What an optimal P, Q and G certificate looks like

Example 1: methylmagnesium chloride with its C–H4, C–H5 and C–H6 bonds stretched to 1.20 Å, in 6-31G*

Methylmagnesium chloride (CH₃ClMg, SMILES C[Mg]Cl), with its C–H4, C–H5 and C–H6 bonds stretched from 1.09 to 1.20 Å. Its nuclei are fixed at these points, in Å:
C −0.347 2.294 0
Mg 0.595 0.423 0
Cl −0.198 −1.575 0
H4 −1.044 2.355 −0.975
H5 −1.044 2.355 0.975
H6 0.409 3.225 0
We keep 16 electrons in 45 localized RHF/6-31G* orbitals, and freeze 22 core electrons. Filled in Hartree–Fock: 1 = σ(C–Mg), 2 = σ(C–H4), 3 = σ(C–H5), 4 = σ(C–H6), 5 = σ(Mg–Cl), 6 = sp(Cl), 7 = pz(Cl), 8 = p(Cl). Empty: 9 = σ*(C–Mg), 10 = σ*(C–H4), 11 = σ*(C–H5), 12 = σ*(C–H6), 13 = p(Mg), 14 = pz(Mg), 15 = σ*(Mg–Cl). Outer (empty, and beyond the valence shells): 16–24 = s, px, py, pz, dxy, dyz, dz², dxz, dx²−y² on C; 25–33 = s, px, py, pz, dxy, dyz, dz², dxz, dx²−y² on Mg; 34–42 = s, px, py, pz, dxy, dyz, dz², dxz, dx²−y² on Cl; 43 = s on H4; 44 = s on H5; 45 = s on H6.

H is the Hamiltonian in these orbitals, defined by its integrals rounded to doubles, and E₀ is its lowest singlet energy, in this finite basis and not the continuum. Energies are in millihartree, measured from the Hartree–Fock energy, rounded to −698.72604 hartree. Hartree–Fock means the solution that our iterations reach, which need not be the lowest. Bounds are proved, rounding errors included, and other numbers are only computed. The bounds are rounded outwards, and the windows between them come from the printed numbers. A solve can stop short of its optimum, usually by under 0.1 millihartree, so two solves of the same program can differ slightly.

A lower bound L comes from a semidefinite program that writes H − L as a sum of squares, plus terms that vanish at this electron number and spin. The P, Q and G conditions supply the squares O†O in which O is a sum of terms a_p a_q (P), of terms a†_p a†_q (Q), or of terms a†_p a_q and a constant (G).

An upper bound comes from a trial state, for which we try two or more choices of orbitals and starting point, suggested by a rough solve of a larger program that also has squares of cubic operators, and keep the most promising. Apart from the bound, we compute the state's second-order perturbation correction, from a random sample of its terms if there are too many to sum.

A selected-CI trial state of about 2 million determinants in localized orbitals gives E₀ ≤ −324.4, and second-order perturbation theory would lower its energy by 8.5. P, Q and G give E₀ ≥ −417.7, so the window between the bounds is 93.3 wide.

Each condition splits into blocks by the spin of O. Singlet P has the terms b(p,q) = (a_p↑ a_q↓ + a_q↑ a_p↓)/√2 and b(p,p) = a_p↑ a_p↓, and singlet Q has their adjoints. Singlet G has e(p,q) = (a†_p↑ a_q↑ + a†_p↓ a_q↓)/√2. For a triplet block we show one spin component, which carries the weight of all three. Every term of G has its Hartree–Fock mean subtracted. A block's weight is the sum of its squared coefficients, its rank counts its orthogonal squares that weigh over 1 millihartree, and its slack is the mean of its squares in the trial state. The slacks add up to the window, apart from rounding. A spin multiplet of squares counts once in the rank, and in full in the weight.
block | rank | weight | slack
singlet P | 644 | 45000 | 17.06
triplet P | 556 | 93000 | 15.24
singlet Q | 20 | 1700 | 6.06
triplet Q | 1 | 3.8 | 0.00
singlet G | 260 | 49000 | 39.51
triplet G | 157 | 23000 | 15.34

Let Z be a block's Gram matrix, so that its squares sum to Σ Z_AB A†B over its terms A and B. A term's weight is Z_AA. Completing the square on A splits off Z_AA O†O, with O = Σ_B (Z_AB/Z_AA) B. The bound is tight only if O nearly annihilates the ground state. If Hartree–Fock dominates that state, O is built mostly of terms that annihilate Hartree–Fock, and uses the other terms X to cancel what correlation leaves. If X is nearly orthogonal to the rest of those, its best coefficient is about −Σ_B c_B ⟨X†B⟩/⟨X†X⟩, where the c_B are the coefficients of the terms that annihilate Hartree–Fock. Below, means are in the trial state, in thousandths.

Singlet P. Here are some of its heaviest terms.
term | orbitals | weight
b(21,21) | outer dyz(C) | 380
b(24,24) | outer dx²−y²(C) | 360
b(22,22) | outer dz²(C) | 340
b(23,23) | outer dxz(C) | 320
b(20,20) | outer dxy(C) | 300
b(24,22) | outer dx²−y²(C) and outer dz²(C) | 290
b(45,45) | outer s(H6) | 290
b(43,43) | outer s(H4) | 290

Complete the square on b(21,21). The largest term of O that doesn't annihilate Hartree–Fock is X = b(1,1), for σ(C–Mg), with ⟨X†X⟩ = 961. The largest that do are these.
term B | orbitals | coefficient | ⟨B†B⟩ | ⟨X†B⟩
b(21,21) | outer dyz(C) | 1.00 | 0.36 | −10
b(22,22) | outer dz²(C) | 0.60 | 0.29 | −6
b(24,22) | outer dx²−y²(C) and outer dz²(C) | 0.38 | 0.12 | −3
b(20,20) | outer dxy(C) | 0.30 | 0.33 | −12
b(23,23) | outer dxz(C) | 0.30 | 0.27 | −5
b(24,24) | outer dx²−y²(C) | 0.25 | 0.36 | −12
These suggest −(−1.00·10 − 0.60·6 − 0.38·3 − 0.30·12 − 0.30·5 − 0.25·12)/961 = 0.024 for the coefficient of X, and the certificate has 0.062.
With only the terms that annihilate Hartree–Fock, ⟨O†O⟩ would be 5.3. With all its terms it is 2.5.

Complete the square on b(45,45). The largest term of O that doesn't annihilate Hartree–Fock is X = b(4,4), for σ(C–H6), with ⟨X†X⟩ = 973. The largest that do are these.
term B | orbitals | coefficient | ⟨B†B⟩ | ⟨X†B⟩
b(45,45) | outer s(H6) | 1.00 | 0.67 | −25
b(45,12) | outer s(H6) and σ*(C–H6) | 0.42 | 0.057 | −4
b(12,12) | σ*(C–H6) | 0.39 | 10.0 | −94
b(45,4) | outer s(H6) and σ(C–H6) | −0.38 | 0.81 | −2
b(12,4) | σ*(C–H6) and σ(C–H6) | −0.33 | 6.9 | 9
b(20,12) | outer dxy(C) and σ*(C–H6) | 0.19 | 0.32 | −8
b(20,4) | outer dxy(C) and σ(C–H6) | −0.15 | 1.6 | −3
These suggest −(−1.00·25 − 0.42·4 − 0.39·94 + 0.38·2 − 0.33·9 − 0.19·8 + 0.15·3)/973 = 0.068 for the coefficient of X, and the certificate has 0.082.
With only the terms that annihilate Hartree–Fock, ⟨O†O⟩ would be 4.9. With all its terms it is 0.30.

Triplet P. Here are some of its heaviest terms.
term | orbitals | weight
a44↑ a3↑ | outer s(H5) and σ(C–H5) | 1300
a24↑ a20↑ | outer dx²−y²(C) and outer dxy(C) | 1100
a20↑ a1↑ | outer dxy(C) and σ(C–Mg) | 930
a24↑ a1↑ | outer dx²−y²(C) and σ(C–Mg) | 880
a20↑ a4↑ | outer dxy(C) and σ(C–H6) | 860
a23↑ a3↑ | outer dxz(C) and σ(C–H5) | 850
a23↑ a22↑ | outer dxz(C) and outer dz²(C) | 810
a22↑ a21↑ | outer dz²(C) and outer dyz(C) | 800

Complete the square on a44↑ a3↑. Its largest terms are these.
term B | orbitals | coefficient | ⟨B†B⟩
a44↑ a3↑ | outer s(H5) and σ(C–H5) | 1.00 | 0.13
a11↑ a3↑ | σ*(C–H5) and σ(C–H5) | 0.35 | 2.3
a44↑ a11↑ | outer s(H5) and σ*(C–H5) | −0.12 | 0.017
a23↑ a3↑ | outer dxz(C) and σ(C–H5) | −0.08 | 0.86
a44↑ a4↑ | outer s(H5) and σ(C–H6) | −0.08 | 1.2
With only the terms that annihilate Hartree–Fock, ⟨O†O⟩ would be 0.09. With all its terms it is 0.09.

Complete the square on a23↑ a22↑. The largest term of O that doesn't annihilate Hartree–Fock is X = a3↑ a2↑, for σ(C–H5) and σ(C–H4), with ⟨X†X⟩ = 961. The largest that do are these.
term B | orbitals | coefficient | ⟨B†B⟩ | ⟨X†B⟩
a23↑ a22↑ | outer dxz(C) and outer dz²(C) | 1.00 | 0.075 | −6
a21↑ a20↑ | outer dyz(C) and outer dxy(C) | −0.51 | 0.034 | 4
a24↑ a23↑ | outer dx²−y²(C) and outer dxz(C) | 0.48 | 0.035 | −4
a19↑ a17↑ | outer pz(C) and outer px(C) | −0.15 | 0.012 | 2
a17↑ a11↑ | outer px(C) and σ*(C–H5) | −0.11 | 0.13 | 7
a17↑ a10↑ | outer px(C) and σ*(C–H4) | 0.11 | 0.13 | −7
a11↑ a10↑ | σ*(C–H5) and σ*(C–H4) | 0.10 | 0.25 | −6
a19↑ a12↑ | outer pz(C) and σ*(C–H6) | 0.08 | 0.18 | −2
These suggest −(−1.00·6 − 0.51·4 − 0.48·4 − 0.15·2 − 0.11·7 − 0.11·7 − 0.10·6 − 0.08·2)/961 = 0.013 for the coefficient of X, and the certificate has 0.015.
With only the terms that annihilate Hartree–Fock, ⟨O†O⟩ would be 0.41. With all its terms it is 0.04.

Singlet Q. Here are some of its heaviest terms.
term | orbitals | weight
b(6,6)† | sp(Cl) | 200
b(5,5)† | σ(Mg–Cl) | 200
b(2,2)† | σ(C–H4) | 160
b(4,4)† | σ(C–H6) | 160
b(6,5)† | sp(Cl) and σ(Mg–Cl) | 97
b(8,8)† | p(Cl) | 88
b(7,7)† | pz(Cl) | 87
b(8,5)† | p(Cl) and σ(Mg–Cl) | 86

Complete the square on b(6,6)†. The largest term of O that doesn't annihilate Hartree–Fock is X = b(40,40)†, for outer dz²(Cl), with ⟨X†X⟩ = 991. The largest that do are these.
term B | orbitals | coefficient | ⟨B†B⟩ | ⟨X†B⟩
b(6,6)† | sp(Cl) | 1.00 | 5.8 | −15
b(5,5)† | σ(Mg–Cl) | 0.45 | 4.6 | −12
b(6,5)† | sp(Cl) and σ(Mg–Cl) | 0.44 | 1.8 | −4
b(7,7)† | pz(Cl) | 0.32 | 6.4 | −37
b(8,8)† | p(Cl) | 0.31 | 6.3 | −11
These suggest −(−1.00·15 − 0.45·12 − 0.44·4 − 0.32·37 − 0.31·11)/991 = 0.038 for the coefficient of X, and the certificate has 0.072.
With only the terms that annihilate Hartree–Fock, ⟨O†O⟩ would be 14.0. With all its terms it is 8.1.

Singlet G. Here are some of its heaviest terms.
term | orbitals | weight
e(4,45) | outer s(H6) → σ(C–H6) | 590
e(4,12) | σ*(C–H6) → σ(C–H6) | 520
e(3,11) | σ*(C–H5) → σ(C–H5) | 520
e(4,20) | outer dxy(C) → σ(C–H6) | 510
e(3,23) | outer dxz(C) → σ(C–H5) | 510
e(1,20) | outer dxy(C) → σ(C–Mg) | 510
e(1,24) | outer dx²−y²(C) → σ(C–Mg) | 500
e(4,24) | outer dx²−y²(C) → σ(C–H6) | 480

Complete the square on e(4,45). The largest term of O that doesn't annihilate Hartree–Fock is X = e(45,4), for σ(C–H6) → outer s(H6), with ⟨X†X⟩ = 980. The largest that do are these.
term B | orbitals | coefficient | ⟨B†B⟩ | ⟨X†B⟩
e(4,45) | outer s(H6) → σ(C–H6) | 1.00 | 1.6 | −25
e(4,12) | σ*(C–H6) → σ(C–H6) | 0.30 | 14.9 | −3
e(4,4) | σ(C–H6) | −0.19 | 32.0 | 2
e(12,12) | σ*(C–H6) | −0.16 | 24.9 | 0
e(12,45) | outer s(H6) → σ*(C–H6) | −0.15 | 1.4 | 0
e(1,20) | outer dxy(C) → σ(C–Mg) | −0.11 | 1.2 | 1
e(45,45) | outer s(H6) | −0.11 | 2.1 | −2
e(1,45) | outer s(H6) → σ(C–Mg) | −0.09 | 0.23 | 2
These suggest −(−1.00·25 − 0.30·3 − 0.19·2 − 0.11·1 + 0.11·2 − 0.09·2)/980 = 0.027 for the coefficient of X, and the certificate has 0.037.
With only the terms that annihilate Hartree–Fock, ⟨O†O⟩ would be 3.3. With all its terms it is 0.45.

Complete the square on e(1,20). The largest term of O that doesn't annihilate Hartree–Fock is X = e(20,1), for σ(C–Mg) → outer dxy(C), with ⟨X†X⟩ = 972. The largest that do are these.
term B | orbitals | coefficient | ⟨B†B⟩ | ⟨X†B⟩
e(1,20) | outer dxy(C) → σ(C–Mg) | 1.00 | 1.2 | −12
e(4,24) | outer dx²−y²(C) → σ(C–H6) | −0.52 | 1.0 | 12
e(3,23) | outer dxz(C) → σ(C–H5) | −0.33 | 0.93 | 6
e(2,23) | outer dxz(C) → σ(C–H4) | 0.33 | 0.93 | −6
e(2,24) | outer dx²−y²(C) → σ(C–H4) | 0.30 | 0.43 | −6
e(3,24) | outer dx²−y²(C) → σ(C–H5) | 0.30 | 0.43 | −6
These suggest −(−1.00·12 − 0.52·12 − 0.33·6 − 0.33·6 − 0.30·6 − 0.30·6)/972 = 0.027 for the coefficient of X, and the certificate has 0.050.
With only the terms that annihilate Hartree–Fock, ⟨O†O⟩ would be 9.2. With all its terms it is 1.7.

Triplet G. Here are some of its heaviest terms.
term | orbitals | weight
a†2↓ a43↑ | outer s(H4) → σ(C–H4) | 700
a†4↓ a45↑ | outer s(H6) → σ(C–H6) | 700
a†4↓ a20↑ | outer dxy(C) → σ(C–H6) | 350
a†3↓ a23↑ | outer dxz(C) → σ(C–H5) | 340
a†1↓ a20↑ | outer dxy(C) → σ(C–Mg) | 320
a†2↓ a22↑ | outer dz²(C) → σ(C–H4) | 270
a†1↓ a24↑ | outer dx²−y²(C) → σ(C–Mg) | 260
a†4↓ a24↑ | outer dx²−y²(C) → σ(C–H6) | 240

Complete the square on a†2↓ a43↑. The largest term of O that doesn't annihilate Hartree–Fock is X = a†10↓ a2↑, for σ(C–H4) → σ*(C–H4), with ⟨X†X⟩ = 976. The largest that do are these.
term B | orbitals | coefficient | ⟨B†B⟩ | ⟨X†B⟩
a†2↓ a43↑ | outer s(H4) → σ(C–H4) | 1.00 | 0.89 | 3
a†2↓ a10↑ | σ*(C–H4) → σ(C–H4) | 0.34 | 10.1 | 94
a†2↓ a16↑ | outer s(C) → σ(C–H4) | 0.13 | 0.13 | −2
a†43↓ a43↑ | outer s(H4) | −0.12 | 0.69 | 0
a†2↓ a23↑ | outer dxz(C) → σ(C–H4) | 0.12 | 0.37 | 6
a†2↓ a22↑ | outer dz²(C) → σ(C–H4) | 0.09 | 0.31 | 3
These suggest −(1.00·3 + 0.34·94 − 0.13·2 + 0.12·6 + 0.09·3)/976 = −0.037 for the coefficient of X, and the certificate has −0.040.
With only the terms that annihilate Hartree–Fock, ⟨O†O⟩ would be 2.3. With all its terms it is 0.18.

Complete the square on a†4↓ a20↑. The largest term of O that doesn't annihilate Hartree–Fock is X = a†12↓ a4↑, for σ(C–H6) → σ*(C–H6), with ⟨X†X⟩ = 976. The largest that do are these.
term B | orbitals | coefficient | ⟨B†B⟩ | ⟨X†B⟩
a†4↓ a20↑ | outer dxy(C) → σ(C–H6) | 1.00 | 0.40 | 6
a†1↓ a24↑ | outer dx²−y²(C) → σ(C–Mg) | 0.57 | 0.51 | 5
a†4↓ a22↑ | outer dz²(C) → σ(C–H6) | −0.43 | 0.28 | −4
a†4↓ a12↑ | σ*(C–H6) → σ(C–H6) | 0.39 | 10.3 | 94
a†2↓ a23↑ | outer dxz(C) → σ(C–H4) | −0.32 | 0.37 | −2
a†3↓ a23↑ | outer dxz(C) → σ(C–H5) | 0.32 | 0.37 | 2
a†2↓ a24↑ | outer dx²−y²(C) → σ(C–H4) | −0.30 | 0.28 | −3
a†3↓ a24↑ | outer dx²−y²(C) → σ(C–H5) | −0.30 | 0.28 | −3
These suggest −(1.00·6 + 0.57·5 + 0.43·4 + 0.39·94 + 0.32·2 + 0.32·2 + 0.30·3 + 0.30·3)/976 = −0.052 for the coefficient of X, and the certificate has −0.055.
With only the terms that annihilate Hartree–Fock, ⟨O†O⟩ would be 3.7. With all its terms it is 0.70.

Example 2: the anion CH₅N₂⁻ (SMILES [NH-]CN) with its N1–C bond stretched to 1.80 Å, in 6-31G*

The definitions and methods carry over from above, with every symbol now referring to this example.

The anion CH₅N₂⁻ (SMILES [NH-]CN, with its heavy atoms numbered from the left), with its N1–C bond stretched from 1.35 to 1.80 Å. Its nuclei are fixed at these points, in Å:
N1 −0.202 0.491 −1.489
C 0.076 −0.599 −0.083
N3 0.019 0.039 1.393
H4 0.64 1.077 −1.636
H5 1.072 −1.15 0.013
H6 −0.725 −1.358 −0.017
H7 0.718 0.785 1.386
H8 −0.876 0.53 1.428
We keep 20 electrons in 49 localized RHF/6-31G* orbitals, and freeze 6 core electrons. Filled in Hartree–Fock: 1 = sp(N1), 2 = p(N1), 3 = σ(N1–C), 4 = σ(N1–H4), 5 = σ(C–N3), 6 = σ(C–H5), 7 = σ(C–H6), 8 = sp(N3), 9 = σ(N3–H7), 10 = σ(N3–H8). Empty: 11 = σ*(N1–C), 12 = σ*(N1–H4), 13 = σ*(C–N3), 14 = σ*(C–H5), 15 = σ*(C–H6), 16 = σ*(N3–H7), 17 = σ*(N3–H8). Outer (empty, and beyond the valence shells): 18–26 = s, px, py, pz, dxy, dyz, dz², dxz, dx²−y² on N1; 27–35 = s, px, py, pz, dxy, dyz, dz², dxz, dx²−y² on C; 36–44 = s, px, py, pz, dxy, dyz, dz², dxz, dx²−y² on N3; 45 = s on H4; 46 = s on H5; 47 = s on H6; 48 = s on H7; 49 = s on H8.

Energies are in millihartree, measured from the Hartree–Fock energy, rounded to −149.48793 hartree.

A selected-CI trial state of about 500,000 determinants in localized orbitals gives E₀ ≤ −484.3, and second-order perturbation theory would lower its energy by 26.4. P, Q and G give E₀ ≥ −682.8, so the window between the bounds is 198.5 wide.

block | rank | weight | slack
singlet P | 756 | 54000 | 31.14
triplet P | 605 | 100000 | 20.17
singlet Q | 27 | 2100 | 8.32
triplet Q | 3 | 190 | 1.00
singlet G | 367 | 80000 | 107.20
triplet G | 225 | 38000 | 30.62

Singlet P. Here are some of its heaviest terms.
term | orbitals | weight
b(44,44) | outer dx²−y²(N3) | 370
b(26,26) | outer dx²−y²(N1) | 360
b(40,40) | outer dxy(N3) | 360
b(43,43) | outer dxz(N3) | 350
b(35,35) | outer dx²−y²(C) | 350
b(25,25) | outer dxz(N1) | 350
b(22,22) | outer dxy(N1) | 340
b(34,34) | outer dxz(C) | 340

Complete the square on b(44,44). The largest term of O that doesn't annihilate Hartree–Fock is X = b(8,8), for sp(N3), with ⟨X†X⟩ = 978. The largest that do are these.
term B | orbitals | coefficient | ⟨B†B⟩ | ⟨X†B⟩
b(44,44) | outer dx²−y²(N3) | 1.00 | 0.54 | −12
b(40,40) | outer dxy(N3) | 0.80 | 0.37 | −10
b(41,41) | outer dyz(N3) | 0.32 | 0.57 | −17
b(43,43) | outer dxz(N3) | 0.32 | 0.52 | −11
b(40,16) | outer dxy(N3) and σ*(N3–H7) | −0.19 | 0.33 | 9
b(42,42) | outer dz²(N3) | 0.16 | 0.45 | −14
b(40,17) | outer dxy(N3) and σ*(N3–H8) | 0.13 | 0.32 | −11
b(17,17) | σ*(N3–H8) | 0.13 | 7.4 | −18
These suggest −(−1.00·12 − 0.80·10 − 0.32·17 − 0.32·11 − 0.19·9 − 0.16·14 − 0.13·11 − 0.13·18)/978 = 0.038 for the coefficient of X, and the certificate has 0.070.
With only the terms that annihilate Hartree–Fock, ⟨O†O⟩ would be 6.2. With all its terms it is 4.7.

Complete the square on b(22,22). The largest term of O that doesn't annihilate Hartree–Fock is X = b(1,1), for sp(N1), with ⟨X†X⟩ = 978. The largest that do are these.
term B | orbitals | coefficient | ⟨B†B⟩ | ⟨X†B⟩
b(22,22) | outer dxy(N1) | 1.00 | 0.48 | −12
b(26,26) | outer dx²−y²(N1) | 0.90 | 0.55 | −13
b(25,25) | outer dxz(N1) | 0.34 | 0.51 | −14
b(23,23) | outer dyz(N1) | 0.33 | 0.50 | −9
b(12,12) | σ*(N1–H4) | 0.17 | 8.8 | −23
b(24,24) | outer dz²(N1) | 0.16 | 0.46 | −11
These suggest −(−1.00·12 − 0.90·13 − 0.34·14 − 0.33·9 − 0.17·23 − 0.16·11)/978 = 0.038 for the coefficient of X, and the certificate has 0.099.
With only the terms that annihilate Hartree–Fock, ⟨O†O⟩ would be 7.2. With all its terms it is 5.5.

Triplet P. Here are some of its heaviest terms.
term | orbitals | weight
a23↑ a2↑ | outer dyz(N1) and p(N1) | 1000
a24↑ a2↑ | outer dz²(N1) and p(N1) | 1000
a26↑ a22↑ | outer dx²−y²(N1) and outer dxy(N1) | 990
a47↑ a7↑ | outer s(H6) and σ(C–H6) | 990
a46↑ a6↑ | outer s(H5) and σ(C–H5) | 980
a48↑ a9↑ | outer s(H7) and σ(N3–H7) | 950
a49↑ a10↑ | outer s(H8) and σ(N3–H8) | 950
a45↑ a4↑ | outer s(H4) and σ(N1–H4) | 940

Complete the square on a23↑ a2↑. The largest term of O that doesn't annihilate Hartree–Fock is X = a3↑ a2↑, for σ(N1–C) and p(N1), with ⟨X†X⟩ = 952. The largest that do are these.
term B | orbitals | coefficient | ⟨B†B⟩ | ⟨X†B⟩
a23↑ a2↑ | outer dyz(N1) and p(N1) | 1.00 | 0.87 | 2
a24↑ a3↑ | outer dz²(N1) and σ(N1–C) | −0.37 | 1.4 | 0
a26↑ a2↑ | outer dx²−y²(N1) and p(N1) | −0.25 | 1.1 | 1
a26↑ a3↑ | outer dx²−y²(N1) and σ(N1–C) | −0.23 | 1.7 | 0
a25↑ a2↑ | outer dxz(N1) and p(N1) | −0.17 | 1.2 | 0
These suggest −(1.00·2 − 0.25·1)/952 = −0.002 for the coefficient of X, and the certificate has −0.006.
With only the terms that annihilate Hartree–Fock, ⟨O†O⟩ would be 0.45. With all its terms it is 0.44.

Complete the square on a45↑ a4↑. Its largest terms are these.
term B | orbitals | coefficient | ⟨B†B⟩
a45↑ a4↑ | outer s(H4) and σ(N1–H4) | 1.00 | 0.14
a12↑ a4↑ | σ*(N1–H4) and σ(N1–H4) | 0.49 | 3.0
a22↑ a4↑ | outer dxy(N1) and σ(N1–H4) | 0.29 | 1.2
a45↑ a1↑ | outer s(H4) and sp(N1) | −0.17 | 1.3
a24↑ a4↑ | outer dz²(N1) and σ(N1–H4) | −0.17 | 1.7
With only the terms that annihilate Hartree–Fock, ⟨O†O⟩ would be 0.17. With all its terms it is 0.17.

Singlet Q. Here are some of its heaviest terms.
term | orbitals | weight
b(9,9)† | σ(N3–H7) | 240
b(10,10)† | σ(N3–H8) | 240
b(7,7)† | σ(C–H6) | 220
b(6,6)† | σ(C–H5) | 200
b(4,4)† | σ(N1–H4) | 170
b(5,5)† | σ(C–N3) | 140
b(8,8)† | sp(N3) | 140
b(1,1)† | sp(N1) | 120

Complete the square on b(9,9)†. The largest term of O that doesn't annihilate Hartree–Fock is X = b(16,16)†, for σ*(N3–H7), with ⟨X†X⟩ = 983. The largest that do are these.
term B | orbitals | coefficient | ⟨B†B⟩ | ⟨X†B⟩
b(9,9)† | σ(N3–H7) | 1.00 | 8.7 | −80
b(8,8)† | sp(N3) | 0.17 | 6.6 | −19
b(10,10)† | σ(N3–H8) | 0.09 | 8.7 | −7
b(5,5)† | σ(C–N3) | 0.08 | 10.6 | −8
b(16,8)† | σ*(N3–H7) and sp(N3) | 0.05 | 12.7 | −1
b(9,5)† | σ(N3–H7) and σ(C–N3) | 0.04 | 2.3 | 8
b(13,5)† | σ*(C–N3) and σ(C–N3) | −0.03 | 16.1 | 0
These suggest −(−1.00·80 − 0.17·19 − 0.09·7 − 0.08·8 − 0.05·1 + 0.04·8)/983 = 0.086 for the coefficient of X, and the certificate has 0.109.
With only the terms that annihilate Hartree–Fock, ⟨O†O⟩ would be 10.6. With all its terms it is 3.4.

Triplet Q. Here are some of its heaviest terms.
term | orbitals | weight
a†13↑ a†5↑ | σ*(C–N3) and σ(C–N3) | 69
a†11↑ a†3↑ | σ*(N1–C) and σ(N1–C) | 25
a†16↑ a†9↑ | σ*(N3–H7) and σ(N3–H7) | 21
a†17↑ a†10↑ | σ*(N3–H8) and σ(N3–H8) | 20
a†2↑ a†1↑ | p(N1) and sp(N1) | 13
a†14↑ a†6↑ | σ*(C–H5) and σ(C–H5) | 11

Complete the square on a†13↑ a†5↑. The largest term of O that doesn't annihilate Hartree–Fock is X = a†39↑ a†13↑, for outer pz(N3) and σ*(C–N3), with ⟨X†X⟩ = 976. The largest that do are these.
term B | orbitals | coefficient | ⟨B†B⟩ | ⟨X†B⟩
a†13↑ a†5↑ | σ*(C–N3) and σ(C–N3) | 1.00 | 8.1 | 6
a†16↑ a†9↑ | σ*(N3–H7) and σ(N3–H7) | −0.46 | 5.2 | 0
a†17↑ a†10↑ | σ*(N3–H8) and σ(N3–H8) | −0.45 | 5.2 | 0
a†11↑ a†3↑ | σ*(N1–C) and σ(N1–C) | −0.44 | 8.2 | 0
a†14↑ a†6↑ | σ*(C–H5) and σ(C–H5) | 0.35 | 5.8 | 0
a†15↑ a†7↑ | σ*(C–H6) and σ(C–H6) | 0.34 | 5.7 | 0
a†11↑ a†5↑ | σ*(N1–C) and σ(C–N3) | −0.15 | 20.3 | 0
These suggest −(1.00·6)/976 = −0.006 for the coefficient of X, and the certificate has −0.010.
With only the terms that annihilate Hartree–Fock, ⟨O†O⟩ would be 11.5. With all its terms it is 11.5.

Singlet G. Here are some of its heaviest terms.
term | orbitals | weight
e(4,12) | σ*(N1–H4) → σ(N1–H4) | 590
e(4,45) | outer s(H4) → σ(N1–H4) | 570
e(8,41) | outer dyz(N3) → sp(N3) | 560
e(5,42) | outer dz²(N3) → σ(C–N3) | 550
e(7,47) | outer s(H6) → σ(C–H6) | 550
e(6,46) | outer s(H5) → σ(C–H5) | 550
e(9,48) | outer s(H7) → σ(N3–H7) | 540
e(10,49) | outer s(H8) → σ(N3–H8) | 540

Complete the square on e(4,12). The largest term of O that doesn't annihilate Hartree–Fock is X = e(12,4), for σ(N1–H4) → σ*(N1–H4), with ⟨X†X⟩ = 984. The largest that do are these.
term B | orbitals | coefficient | ⟨B†B⟩ | ⟨X†B⟩
e(4,12) | σ*(N1–H4) → σ(N1–H4) | 1.00 | 13.5 | −84
e(4,45) | outer s(H4) → σ(N1–H4) | 0.40 | 1.6 | −3
e(4,19) | outer px(N1) → σ(N1–H4) | −0.26 | 1.2 | 5
e(4,22) | outer dxy(N1) → σ(N1–H4) | 0.25 | 1.0 | −6
e(1,18) | outer s(N1) → sp(N1) | −0.25 | 4.3 | 25
e(1,1) | sp(N1) | 0.25 | 21.4 | 0
These suggest −(−1.00·84 − 0.40·3 − 0.26·5 − 0.25·6 − 0.25·25)/984 = 0.096 for the coefficient of X, and the certificate has 0.154.
With only the terms that annihilate Hartree–Fock, ⟨O†O⟩ would be 45.1. With all its terms it is 5.1.

Complete the square on e(8,41). The largest term of O that doesn't annihilate Hartree–Fock is X = e(41,8), for sp(N3) → outer dyz(N3), with ⟨X†X⟩ = 985. The largest that do are these.
term B | orbitals | coefficient | ⟨B†B⟩ | ⟨X†B⟩
e(8,41) | outer dyz(N3) → sp(N3) | 1.00 | 1.4 | −17
e(5,42) | outer dz²(N3) → σ(C–N3) | 0.60 | 1.2 | −14
e(10,40) | outer dxy(N3) → σ(N3–H8) | −0.31 | 0.94 | 7
e(10,43) | outer dxz(N3) → σ(N3–H8) | 0.31 | 0.96 | −8
e(9,43) | outer dxz(N3) → σ(N3–H7) | −0.28 | 0.64 | 7
e(9,42) | outer dz²(N3) → σ(N3–H7) | −0.27 | 0.37 | 6
e(9,44) | outer dx²−y²(N3) → σ(N3–H7) | −0.26 | 1.2 | 6
e(8,8) | sp(N3) | −0.25 | 20.9 | −1
These suggest −(−1.00·17 − 0.60·14 − 0.31·7 − 0.31·8 − 0.28·7 − 0.27·6 − 0.26·6 + 0.25·1)/985 = 0.035 for the coefficient of X, and the certificate has 0.068.
With only the terms that annihilate Hartree–Fock, ⟨O†O⟩ would be 11.1. With all its terms it is 3.6.

Triplet G. Here are some of its heaviest terms.
term | orbitals | weight
a†4↓ a45↑ | outer s(H4) → σ(N1–H4) | 650
a†9↓ a48↑ | outer s(H7) → σ(N3–H7) | 620
a†10↓ a49↑ | outer s(H8) → σ(N3–H8) | 620
a†7↓ a47↑ | outer s(H6) → σ(C–H6) | 580
a†6↓ a46↑ | outer s(H5) → σ(C–H5) | 570
a†8↓ a41↑ | outer dyz(N3) → sp(N3) | 350
a†8↓ a42↑ | outer dz²(N3) → sp(N3) | 350
a†2↓ a23↑ | outer dyz(N1) → p(N1) | 340

Complete the square on a†4↓ a45↑. The largest term of O that doesn't annihilate Hartree–Fock is X = a†12↓ a4↑, for σ(N1–H4) → σ*(N1–H4), with ⟨X†X⟩ = 978. The largest that do are these.
term B | orbitals | coefficient | ⟨B†B⟩ | ⟨X†B⟩
a†4↓ a45↑ | outer s(H4) → σ(N1–H4) | 1.00 | 0.96 | 3
a†4↓ a12↑ | σ*(N1–H4) → σ(N1–H4) | 0.39 | 8.2 | 84
a†4↓ a22↑ | outer dxy(N1) → σ(N1–H4) | 0.30 | 0.34 | 6
a†4↓ a19↑ | outer px(N1) → σ(N1–H4) | 0.19 | 0.49 | −5
a†4↓ a24↑ | outer dz²(N1) → σ(N1–H4) | −0.17 | 0.26 | −4
a†4↓ a26↑ | outer dx²−y²(N1) → σ(N1–H4) | 0.13 | 0.29 | 4
a†12↓ a45↑ | outer s(H4) → σ*(N1–H4) | 0.12 | 1.4 | 3
These suggest −(1.00·3 + 0.39·84 + 0.30·6 − 0.19·5 + 0.17·4 + 0.13·4 + 0.12·3)/978 = −0.039 for the coefficient of X, and the certificate has −0.044.
With only the terms that annihilate Hartree–Fock, ⟨O†O⟩ would be 2.3. With all its terms it is 0.36.

Complete the square on a†6↓ a46↑. The largest term of O that doesn't annihilate Hartree–Fock is X = a†14↓ a6↑, for σ(C–H5) → σ*(C–H5), with ⟨X†X⟩ = 980. The largest that do are these.
term B | orbitals | coefficient | ⟨B†B⟩ | ⟨X†B⟩
a†6↓ a46↑ | outer s(H5) → σ(C–H5) | 1.00 | 1.1 | 2
a†6↓ a14↑ | σ*(C–H5) → σ(C–H5) | 0.44 | 8.2 | 85
a†6↓ a27↑ | outer s(C) → σ(C–H5) | 0.17 | 0.13 | −1
a†6↓ a31↑ | outer dxy(C) → σ(C–H5) | −0.17 | 0.31 | −7
a†6↓ a35↑ | outer dx²−y²(C) → σ(C–H5) | 0.14 | 0.30 | 4
a†6↓ a28↑ | outer px(C) → σ(C–H5) | 0.12 | 0.24 | −5
a†14↓ a46↑ | outer s(H5) → σ*(C–H5) | 0.10 | 1.4 | 1
a†6↓ a19↑ | outer px(N1) → σ(C–H5) | −0.10 | 0.059 | −3
These suggest −(1.00·2 + 0.44·85 − 0.17·1 + 0.17·7 + 0.14·4 − 0.12·5 + 0.10·1 + 0.10·3)/980 = −0.042 for the coefficient of X, and the certificate has −0.050.
With only the terms that annihilate Hartree–Fock, ⟨O†O⟩ would be 2.9. With all its terms it is 0.36.